The first electron miniband of an InAs/InP superlattice with eight layers in 43.4 nm

At zero in-plane momentum, an electron's envelope u(z) has H = −(d/dz) p (d/dz) + V, with p = (38.1/m) meV nm² for a relative mass m. These model layers repeat without end:

layer | material | d (nm) | V (meV) | m
1 | InP | 1.2 | 600 | 0.08
2 | InAs | 10 | 0 | 0.023
3 | InP | 1.2 | 600 | 0.08
4 | InAs | 8 | 0 | 0.023
5 | InP | 2 | 600 | 0.08
6 | InAs | 10 | 0 | 0.023
7 | InP | 3 | 600 | 0.08
8 | InAs | 8 | 0 | 0.023

Enclose miniband 1 for all Bloch vectors, in meV.

All bounds are rounded outwards (lower ones down, upper ones up). Widths, gaps and percentages come from the printed bounds.

A free (Neumann) cut lets u jump, so it can only lower the levels. A hard (Dirichlet) one forces u = 0, and can only raise them. Neither leaves any dependence on the Bloch vector. Cutting all eight interfaces leaves boxes with levels V + p(jπ/d)², from j = 0 if free and j = 1 if hard. Here p ≈ 476.25, 1657, 476.25, 1657, 476.25, 1657, 476.25, 1657 and pπ²/d² ≈ 3264, 163.5, 3264, 255.5, 1175, 163.5, 522.3, 255.5. Rounded outwards, the free levels start 0, 0 and the hard ones 164, 164.

Cutting through the middles of layers 1, 3, 5 and 7 leaves four wells.

between layers | lowest free levels ≥ | lowest hard levels ≤
1 and 3 | 44.79, 234.81 | 89.69
3 and 5 | 65.36 | 112.72
5 and 7 | 59.06 | 71.92, 315.30
7 and 1 | 69.07 | 106.84

Sorted, these put miniband 1 in [44.79, 71.92] and miniband 2 above 59.06, which doesn't separate them.

Each level is certified by a count. A layer's solution with end values u and w gives ⟨H − E⟩ = a(u² + w²) − 2buw, where q = √(|E − V|/p), a = pq cot qd and b = pq/sin qd (hyperbolic if E < V). Adding these forms gives an exact Schur complement, a cyclic matrix in which neighbouring interfaces couple by −b (the last by +b if u is antiperiodic). So the levels below E number Σ ⌊qd/π⌋, over layers with E > V, plus that matrix's negative pivots (Wittrick–Williams).

By Floquet theory the bottom of miniband 1 is the first periodic level. At E = 54.6, with p and q unrounded in the later columns:

layer | E − V | q | qd | a | b
1 | −545.4 | 1.0701 | 1.284 | 594.285 | 305.660
2 | 54.6 | 0.1816 | 1.816 | −75.100 | 309.978
3 | −545.4 | 1.0701 | 1.284 | 594.285 | 305.660
4 | 54.6 | 0.1816 | 1.452 | 35.773 | 302.863
5 | −545.4 | 1.0701 | 2.140 | 523.953 | 121.575
6 | 54.6 | 0.1816 | 1.816 | −75.100 | 309.978
7 | −545.4 | 1.0701 | 3.210 | 511.315 | 41.186
8 | 54.6 | 0.1816 | 1.452 | 35.773 | 302.863

From the interface before layer 1, the diagonal is 630.058, 519.185, 519.185, 630.058, 559.726, 448.853, 436.215, 547.088 and the corner entry −302.863. These rounded entries have pivots 630, 371, 260, 271, 221, 382, 185, 0.85, of the same signs as the exact ones, so the count is 0 + 0 = 0 and the bottom is above 54.6.

The top of miniband 1 is the first antiperiodic level. At E = 54.95:

layer | E − V | q | qd | a | b
1 | −545.05 | 1.0698 | 1.284 | 594.170 | 305.709
2 | 54.95 | 0.1821 | 1.821 | −77.205 | 311.427
3 | −545.05 | 1.0698 | 1.284 | 594.170 | 305.709
4 | 54.95 | 0.1821 | 1.457 | 34.466 | 303.667
5 | −545.05 | 1.0698 | 2.140 | 523.805 | 121.622
6 | 54.95 | 0.1821 | 1.821 | −77.205 | 311.427
7 | −545.05 | 1.0698 | 3.209 | 511.154 | 41.215
8 | 54.95 | 0.1821 | 1.457 | 34.466 | 303.667

From the interface before layer 1, the diagonal is 628.636, 516.965, 516.965, 628.636, 558.271, 446.600, 433.949, 545.620 and the corner entry 303.667. These rounded entries have pivots 629, 368, 254, 260, 204, 374, 175, −1.9, of the same signs as the exact ones, so the count is 0 + 1 = 1 and the top is below 54.95.

Bisecting on the same count gives the levels for each choice of cut:

cut at | bottom ≥ | top ≤ | excess over the last row's width | time
every interface | 0 | 164 | 4.8×10⁴% | –
every barrier | 44.79 | 71.92 | 7927% | 0.2 s
middle of layer 1 only | 50.1 | 62.4 | 3539% | 0.1 s on average
middle of layer 2 only | 54.48 | 63.71 | 2631% | –
middle of layer 3 only | 50.3 | 63.9 | 3924% | –
middle of layer 4 only | 52.04 | 58.59 | 1838% | –
middle of layer 5 only | 54.34 | 55.57 | 264% | –
middle of layer 6 only | 54.469 | 55.060 | 75% | –
middle of layer 7 only | 54.562 | 55.014 | 34% | –
middle of layer 8 only | 51.90 | 58.01 | 1708% | –
no cut | 54.604 | 54.942 | – | 0.1 s

The free cut in layer 1 loses about 4.5 at the bottom. Adding γu² just after it and subtracting γu² just before it changes nothing in the uncut crystal, but makes the bound 52.822 at γ = 88, 54.516 at γ = 180 and 18.907 at γ = 350 meV nm. These γ are chosen from the uncut crystal's edge state, as about half, once and twice its p(du/dz)/u ≈ 176 there.

With no cut, the bottom is also at most 54.605 and the top at least 54.941, so the width lies in [0.336, 0.338]. Miniband 2 starts in [63.978, 63.979], so the gap above lies in [9.036, 9.038].